A Schur complement for the quantum Blume–Capel model on a triangle

The bonds ⟨ij⟩ are 1–2, 1–3, 2–3. For spins 1, H = Σ J SᵢᶻSⱼᶻ + Σ D (Sᵢᶻ)² − Σ h Sᵢˣ. Enclose the lowest eigenvalue E₀ for
  (a) J = 1; D = 3; h = 2
  (b) J = 2; D = 1; h = 4
  (c) J = 1; D = 3; h = 1

Bounds, including intermediate ones, are rounded outwards (lower ones down, upper ones up). Percentages come from the rounded numbers as printed.

(a) To avoid roots, write each coefficient as ψ times √2 for every site with Sᶻ = 0. No off-diagonal element is positive, so by Perron–Frobenius some ground state is nonnegative and has every symmetry. Up to the site permutations (1 2 3) and (1 2), and flipping all spins, the amplitudes (with their weights) are ψ₁ on ↑↑↑ (2), ψ₂ on ↑↑0 (12), ψ₃ on ↑↑↓ (6), ψ₄ on ↑00 (24), ψ₅ on ↑0↓ (12), ψ₆ on 000 (8). The weight w counts the configurations that share an amplitude, times 2 for each site with Sᶻ = 0. H is symmetric for the squared norm Σ wψ², and ⟨H⟩ = Σ wψ(Hψ)/Σ wψ². On the amplitudes, H acts as
  (Hψ)₁ = 12ψ₁ − 6ψ₂
  (Hψ)₂ = −ψ₁ + 7ψ₂ − ψ₃ − 4ψ₄
  (Hψ)₃ = −2ψ₂ + 8ψ₃ − 4ψ₅
  (Hψ)₄ = −2ψ₂ + 3ψ₄ − 2ψ₅ − 2ψ₆
  (Hψ)₅ = −2ψ₃ − 4ψ₄ + 5ψ₅
  (Hψ)₆ = −6ψ₄

Single out ψ₆, which has the lowest diagonal entry. Call its index a, and write Hₐₖ for the coefficient of ψₖ in (Hψ)ₐ. The block Q of the other amplitudes has no positive off-diagonal element. So for any positive vector u, it exceeds the diagonal matrix of the ratios dₖ = (Qu)ₖ/uₖ by a sum of squares. Eliminating those amplitudes then proves H ≥ E, if E is below every dₖ and Σₖ HₐₖHₖₐ/(dₖ − E) ≤ Hₐₐ − E. With u = (1, …, 1) the ratios are 6, 1, 2, −1, −1, and E = −4.02 passes:
  12/(−1 + 4.02) ≤ 3.9736 ≤ 4.02.

With u = (2, 3, 2, 6, 4) the ratios are 3, −7/3, −3, 2/3, −2, and E = −3.15 passes:
  12/(2/3 + 3.15) ≤ 3.1442 ≤ 3.15.

For an upper bound, ψ = (1, 3, 2, 7, 4, 14) has Hψ = (−6, −10, −6, −21, −12, −42) and ⟨H⟩ = (−12 − 360 − 72 − 3528 − 576 − 4704)/(2 + 108 + 24 + 1176 + 192 + 1568) = −4626/1535 ≤ −3.0136. Second-order perturbation theory, Hₐₐ − Σₖ HₐₖHₖₐ/(Hₖₖ − Hₐₐ), gives −4, provably too low.

Hence −3.15 ≤ E₀ ≤ −3.0136, a gap of 4.5% of the trial energy's depth below the best unsymmetrized configuration (at 0). Numerically (uncertified) E₀ ≈ −3.0147, so the lower bound has over 99% of the slack.

(b) Now
  (Hψ)₁ = 9ψ₁ − 12ψ₂
  (Hψ)₂ = −2ψ₁ + 4ψ₂ − 2ψ₃ − 8ψ₄
  (Hψ)₃ = −4ψ₂ + ψ₃ − 8ψ₅
  (Hψ)₄ = −4ψ₂ + ψ₄ − 4ψ₅ − 4ψ₆
  (Hψ)₅ = −4ψ₃ − 8ψ₄
  (Hψ)₆ = −12ψ₄

Single out ψ₅. With u = (4, 6, 8, 8, 9) the ratios are −9, −32/3, −2, −13/2, −32/3, and E = −10.89 passes:
  32/(−2 + 10.89) + 32/(−13/2 + 10.89) ≤ 10.8889 ≤ 10.89.

With u = (13, 20, 27, 27, 30) the ratios are −123/13, −54/5, −53/27, −173/27, −54/5, and E = −10.84 passes:
  32/(−53/27 + 10.84) + 32/(−173/27 + 10.84) ≤ 10.8241 ≤ 10.84.

For an upper bound, ψ = (3, 5, 7, 7, 8, 8) has Hψ = (−33, −56, −77, −77, −84, −84) and ⟨H⟩ = (−198 − 3360 − 3234 − 12936 − 8064 − 5376)/(18 + 300 + 294 + 1176 + 768 + 512) = −8292/767 ≤ −10.8109. Ignoring the degeneracy H₅₅ = H₆₆, second-order perturbation theory gives −32 − 32 = −64, provably too low.

Hence −10.84 ≤ E₀ ≤ −10.8109, a gap of 0.27% of the trial energy's depth below the best unsymmetrized configuration (at 0). Numerically E₀ ≈ −10.8159, so the lower bound has 83% of the slack.

(c) Now
  (Hψ)₁ = 12ψ₁ − 3ψ₂
  (Hψ)₂ = −(1/2)ψ₁ + 7ψ₂ − (1/2)ψ₃ − 2ψ₄
  (Hψ)₃ = −ψ₂ + 8ψ₃ − 2ψ₅
  (Hψ)₄ = −ψ₂ + 3ψ₄ − ψ₅ − ψ₆
  (Hψ)₅ = −ψ₃ − 2ψ₄ + 5ψ₅
  (Hψ)₆ = −3ψ₄

Single out ψ₆. With u = (1, …, 1) the ratios are 9, 4, 5, 1, 2, and E = −1.31 passes:
  3/(1 + 1.31) ≤ 1.2988 ≤ 1.31.

With u = (1, 1, 1, 2, 1) the ratios are 9, 2, 5, 2, 0, and E = −1 passes:
  3/(2 + 1) ≤ 1.0000 ≤ 1.

For an upper bound, ψ = (0, 2, 1, 8, 3, 26) has Hψ = (−6, −5/2, 0, −7, −2, −24) and ⟨H⟩ = (−60 − 1344 − 72 − 4992)/(48 + 6 + 1536 + 108 + 5408) = −294/323 ≤ −0.9102. Second-order perturbation theory gives −1, within the bounds.

Hence −1 ≤ E₀ ≤ −0.9102, a gap of 9.9% of the trial energy's depth below the best unsymmetrized configuration (at 0). Numerically E₀ ≈ −0.9116, so the lower bound has 98% of the slack.